Random pinning in a harmonic square–octagon lattice: the zero-point energy

Atoms of mass 1 on the infinite square–octagon lattice (the 4.8.8 tiling, whose squares are joined by link bonds) have one displacement x each. A site has 2 square bonds and 1 link bond. A bond costs ½K(x_i − x_j)², with K = 2 (square) and 1 (link), and each site has a tether 4x². Independently, with probability 1/2, each tether has its stiffness multiplied by 4.
Bound the quantum ground-state energy per atom, e, with ħ = 1.

Bounds and ranges, including those in percent, are rounded outwards (lower ends down, upper ends up). Gaps and other percentages come from the printed bounds.

Let ξ = 1 or 4 be the factor on a tether's stiffness, so that ξ_k = ⟨ξᵏ⟩ = 5/2, 17/2, 65/2, 257/2. With D the force-constant matrix in mass-weighted coordinates, e = ½ tr √D per atom. This is 1.790352 to 1.790353 if every ξ = 1, and 3.038871 to 3.038872 if every ξ = 4. It is jointly concave in the ξ's and, as a trace norm, jointly convex in their square roots. By Jensen's inequality, the uniform crystal with ξ = 5/2 gives e ≤ 2.496, and that with ξ = 9/4 = ⟨√ξ⟩² gives e ≥ 2.392. Raising one ξ lowers D^(−1/2), and with it the slope of e in any other, so e is also concave in the probability. Two pure domains thus give e ≥ 1/2 × 1.790352 + 1/2 × 3.038871 ≥ 2.414.

At most μ₀ = 1 mode per atom can have ω > 0. The moments μ_k = tr Dᵏ per atom are sums over closed walks on the atoms. Staying has the weight (5 + 8ξ)/m, and stepping along a bond −K/m. Using one tether j times brings a factor ξ_j:
μ₁ = 5 + 8ξ₁ = 25
μ₂ = 34 + 80ξ₁ + 64ξ₂ = 778
μ₃ = 260 + 816ξ₁ + 960ξ₂ + 512ξ₃ = 27100
μ₄ = 2136 + 8320ξ₁ + 11904ξ₂ + 1152ξ₁² + 10240ξ₃ + 4096ξ₄ = 990456

Now 2e sums ω over the modes, and μ_k sums ω²ᵏ. By Hölder's inequality, e ≤ ½√(μ₀μ₁) ≤ 2.5000 and e ≥ ½√(μ₁³/μ₂) ≥ 2.2407. Polynomials that are nonnegative for ω ≥ 0 and have no odd power beyond ω, summed over the modes, do better:
(ω − 4)²(ω − 6)²(ω² + 20ω + 124) = ω⁶ − 128ω⁴ + 9328ω² − 48000ω + 71424 ≥ 0, so 96000e ≤ 71424μ₀ + 9328μ₁ − 128μ₂ + μ₃, or e ≤ 2.4182.
ω(ω − 4)²(ω − 6)²(31ω³ + 620ω² + 4444ω + 12000) = 31ω⁸ − 3368ω⁶ + 137968ω⁴ − 3200256ω² + 6912000ω ≥ 0, so 13824000e ≥ 3200256μ₁ − 137968μ₂ + 3368μ₃ − 31μ₄, or e ≥ 2.4042.

Such polynomials with n double roots need the moments up to μ_2n, and the best roots are Gauss nodes. The moments are exact, from an expansion in the fluctuations of ξ with the listed number of terms.
n | μ_2n/μ_(2n−1) | terms | e ≥ | e ≤ | gap/upper bound | seconds from n − 1 to n
2 | 36.5 | 16 | 2.4088 | 2.4168 | 0.33% | 0.003
3 | 37.6 | 46 | 2.41447 | 2.41585 | 0.057% | 0.003
4 | 38.0 | 123 | 2.415619 | 2.415696 | 0.0032% | 0.004
5 | 38.2 | 317 | 2.415676 | 2.415692 | 0.00066% | 0.006
6 | 38.4 | 800 | 2.415689 | 2.415691 | 0.000083% | 0.008
In all, 2.415689 ≤ e ≤ 2.415691.

The random mixture lies 0.044% to 0.045% above two pure domains. At other probabilities, with n = 14:
probability | μ₁ | μ₂ | e ≥ | e ≤ | excess over domains
0.1 | 15.4 | 298 | 1.915598 | 1.915599 | 0.020% to 0.021%
0.25 | 19 | 478 | 2.103298 | 2.103299 | 0.038% to 0.039%
0.75 | 31 | 1078 | 2.727543 | 2.727544 | 0.029% to 0.030%
0.9 | 34.6 | 1258 | 2.914402 | 2.914403 | 0.013% to 0.014%